Weighted clusters for a Kitaev–Heisenberg-type model on the martini lattice, K = (−1, −1, −1, −1), J = −0.3

Spins 1/2 with Pauli matrices σ = (X, Y, Z) sit on the infinite martini lattice (a honeycomb lattice with every other site replaced by a triangle). Its 2D cell has eight sites (A1, A2, B1 to B4, C1, C2), and C2(0,−1) is C2 shifted by (0,−1) cells. Each cell's twelve bonds form four symmetry classes:
class 1, K₁ = −1: x-bonds A1–B1, A2–B3; y-bonds A1–B2, A2–B4 (making three-site paths)
class 2, K₂ = −1: z-bonds B1–B2, B3–B4 (making dimers)
class 3, K₃ = −1: z-bonds A1–C2(0,−1), A2–C1 (making dimers)
class 4, K₄ = −1: x-bonds B2–C1, B4–C2; y-bonds B1–C1(−1,0), B3–C2(1,0) (making three-site paths)
H = Σ K σᵞᵢσᵞⱼ + J Σ σᵢ·σⱼ counts each bond once, with J = −0.3. Here γ is the bond's own axis. Bound the ground-state energy per site, e.

Bounds are rounded outwards (lower ones down, upper ones up), and a tiny safety margin can shift even round values. Unless stated otherwise, gaps and percentages come from the printed numbers.

Let k₁, k₂, k₃, k₄ be the means of ⟨σᵞσᵞ⟩ over each class and c₁, c₂, c₃, c₄ those of ⟨σ·σ⟩ over each class. Then e = −0.5 k₁ − 0.25 k₂ − 0.25 k₃ − 0.5 k₄ − 0.15 c₁ − 0.075 c₂ − 0.075 c₃ − 0.15 c₄. A symmetry that permutes the bonds' axes permutes X, Y and Z with them, by a rotation that includes time reversal if the permutation is odd. One bond is diagonal in Bell states, with levels 1.9, 0.7, −1.3, −1.3. Term by term, e ≥ −(3/2) × 1.3 = −1.9500.

Any state bounds e from above. These repeat a unit along the given cell vectors, perhaps with commuting or disjoint gates on top, so that interval arithmetic can evaluate them on the infinite lattice.
optimized unit | repeated by | e ≤
eight unentangled spins | (1,0) (0,1) | −0.95 + 10⁻⁶
eight spins with 12 commuting gates exp(−iθSᶻSᶻ), one a bond, in local axes | (1,0) (0,1) | −1.0921
one 16-site cluster | (2,0) (0,1) | −1.0696
one 16-site cluster joined by two 4-site, one 3-site and one 2-site gate | (2,0) (0,1) | −1.0984

For Anderson's cluster bound, spread one cell's total couplings, −4 for k₁, −2 for k₂, −2 for k₃, −4 for k₄, −1.2 for c₁, −0.6 for c₂, −0.6 for c₃ and −1.2 for c₄, over the matching terms in a cluster, to make an operator W. Averaged over its symmetry copies, ⟨W⟩ = 8e in the ground state, so e ≥ λ/8 for its lowest eigenvalue λ. The weights can be tuned, and other terms added with weights that cancel over equivalent places, since neither changes that average. These are four of 34 clusters tried with tuned weights, each the best trade-off of bound and simplicity in its size range, except IV, picked as a weaker contrast:
I, B1 with its three neighbours and three further sites: B1, A1, B2, C1(−1,0), A2(−1,0), B2(−1,0), C2(0,−1)
II, B1 with its three neighbours and five further sites: B1, A1, B2, C1(−1,0), A2(−1,0), B2(−1,0), C2(0,−1), C1, B3(−1,−1)
III, a class-1 bond with its three neighbours and six further sites: A1, B1, B2, C2(0,−1), C1(−1,0), C1, B3(−1,−1), B2(−1,0), A2(−1,0), B4(0,−1), A2
IV, a 9-site ring with two of its six neighbours: A1, B2, C1, B1(1,0), A1(1,0), C2(1,−1), B3(0,−1), B4(0,−1), C2(0,−1), A2(0,−1), A2

The table has certified lower bounds on e, with the number of free weights in brackets. The gap is from a row's best bound to the best trial state's energy, relative to that energy's magnitude, 1.0984.
cluster | sites | bonds by class | equal weights | tuned weights | added pair terms | gap | seconds
I | 7 | 2+1+2+2 | −1.2044 | −1.1626 (6) | −1.1519 (21) | 4.9% | 0.3
II | 9 | 2+1+2+4 | −1.2129 | −1.1407 (10) | −1.1303 (42) | 2.9% | 2
III | 11 | 2+1+3+5 | −1.1962 | −1.1318 (14) | −1.1211 (90) | 2.1% | 25
IV | 11 | 4+1+3+4 | −1.2017 | −1.1789 (6) | −1.1637 (21) | 5.9% | 4
On III, tuned weights close 66% of the gap from −1.1962 and added pair terms 11%. The 9 sites of II beat the 11 of IV by 0.0334.

Number the sites of II from 1 to 9. Each row's terms share its weight evenly.
for | terms | equal weight | mean in a ground state of that W | tuned weight
k₁ | 1–2 | −2 | 0.791 | −2.1
k₁ | 2–3 | −2 | 0.336 | −1.9
k₂ | 1–3 | −2 | 0.377 | −2
k₃ | 2–7 | −1 | 0.333 | −0.92
k₃ | 4–5 | −1 | 0.591 | −1.08
k₄ | 1–4 | −1 | 0.204 | −2.08
k₄ | 3–8 | −1 | 0.842 | −0.82
k₄ | 4–6 | −1 | 0.765 | −0.94
k₄ | 7–9 | −1 | 0.916 | −0.16
c₁ | 1–2 | −0.6 | 0.708 | −0.78
c₁ | 2–3 | −0.6 | 0.925 | −0.42
c₂ | 1–3 | −0.6 | 0.905 | −0.6
c₃ | 2–7 | −0.3 | 0.535 | −0.3
c₃ | 4–5 | −0.3 | 0.948 | −0.3
c₄ | 1–4 | −0.3 | 0.789 | −0.57
c₄ | 3–8 | −0.3 | 0.894 | −0.26
c₄ | 4–6 | −0.3 | 0.906 | −0.36
c₄ | 7–9 | −0.3 | 0.993 | −0.01
Equal weights let k₄ be 0.204 on 1–4 but 0.916 on the equivalent 7–9. Tuning gives these two terms the weights −2.1 and −0.16, and both means become 0.481 in a mixture of the tuned W's lowest states. With these rounded weights, interval Cholesky factorization proves W ≥ −9.1270, so e ≥ −1.1409. The table's −1.1407 comes from a separate certificate, with the weights tuned to seven decimals.

That optimum still tells apart operators that the lattice makes equivalent. Added terms equalize the sets (a), (b) and (c) in turn, each the best of up to four tried, using five of the 32 further free weights.
set | added terms | mean just before its turn | weight
(a) | X₁X₅ | −0.038 | 0.02
(a) | X₂X₉ | −0.120 | −0.06
(a) | Y₅Y₆ | 0.129 | 0.04
(b) | X₄X₇ | 0.048 | −0.05
(b) | Y₇Y₈ | 0.215 | 0.05
(c) | Z₁Z₅ | 0.583 | 0.05
(c) | Z₂Z₉ | 0.423 | −0.09
(c) | Z₅Z₆ | 0.625 | 0.04
The 18 earlier weights are now −2.1, −1.9, −2, −0.92, −1.08, −2.17, −0.74, −0.88, −0.21, −0.74, −0.46, −0.6, −0.33, −0.27, −0.53, −0.31, −0.43, 0.07. With this rounding, W ≥ −9.1142, so e ≥ −1.1393, a gain of 0.0016. With unrounded weights, the three steps bring 22%, 23% and 55% of the gain. The table's −1.1303 comes from a separate certificate, with all 42 free weights tuned to seven decimals.

The best lower bound is the table's entry for III with added pair terms, whose certificate isn't printed. So −1.1211 ≤ e ≤ −1.0984, which is 0.1484 to 0.1711 below the unentangled state's −0.95. Diagonalizing 16 sites with periods (2,0) (0,1) gives an uncertified −1.1019.
uncertified mean | optimum of cluster III | best trial state | difference × coefficient in e
k₁ | 0.4825 | 0.5530 | −0.0353
k₂ | 0.4765 | 0.2772 | 0.0498
k₃ | 0.5039 | 0.3087 | 0.0488
k₄ | 0.5182 | 0.5641 | −0.0230
c₁ | 0.8303 | 0.8383 | −0.0012
c₂ | 0.8296 | 0.9149 | −0.0064
c₃ | 0.8300 | 0.9044 | −0.0056
c₄ | 0.8443 | 0.8750 | −0.0046
The last column adds up to 0.0225, which differs from cluster III's gap of 0.0227 owing to rounding.

Retuning cluster III, without added terms, at other values of J gives these bounds, beside some of its uncertified means:
J | e ≥ | c₁ | c₂ | c₃ | c₄
−0.9 | −1.9535 | 0.95 | 0.95 | 0.96 | 0.95
−0.7 | −1.6706 | 0.93 | 0.94 | 0.94 | 0.93
−0.5 | −1.3947 | 0.89 | 0.92 | 0.91 | 0.90
−0.1 | −0.8966 | 0.61 | 0.77 | 0.74 | 0.75
0.1 | −0.7388 | 0.42 | 0.13 | 0.19 | 0.37
0.5 | −0.7501 | −0.32 | −0.35 | −0.35 | −0.32
Used as a trial state at another J, the original ground state has energy e + (0.5 c₁ + 0.25 c₂ + 0.25 c₃ + 0.5 c₄)(J + 0.3), which can't be below that row's bound. Since e ≤ −1.0984, J = −0.1 gives 0.5 c₁ + 0.25 c₂ + 0.25 c₃ + 0.5 c₄ ≥ (−0.8966 + 1.0984)/0.2 ≥ 1.009 and J = −0.9 gives 0.5 c₁ + 0.25 c₂ + 0.25 c₃ + 0.5 c₄ ≤ (−1.9535 + 1.0984)/(−0.6) ≤ 1.426.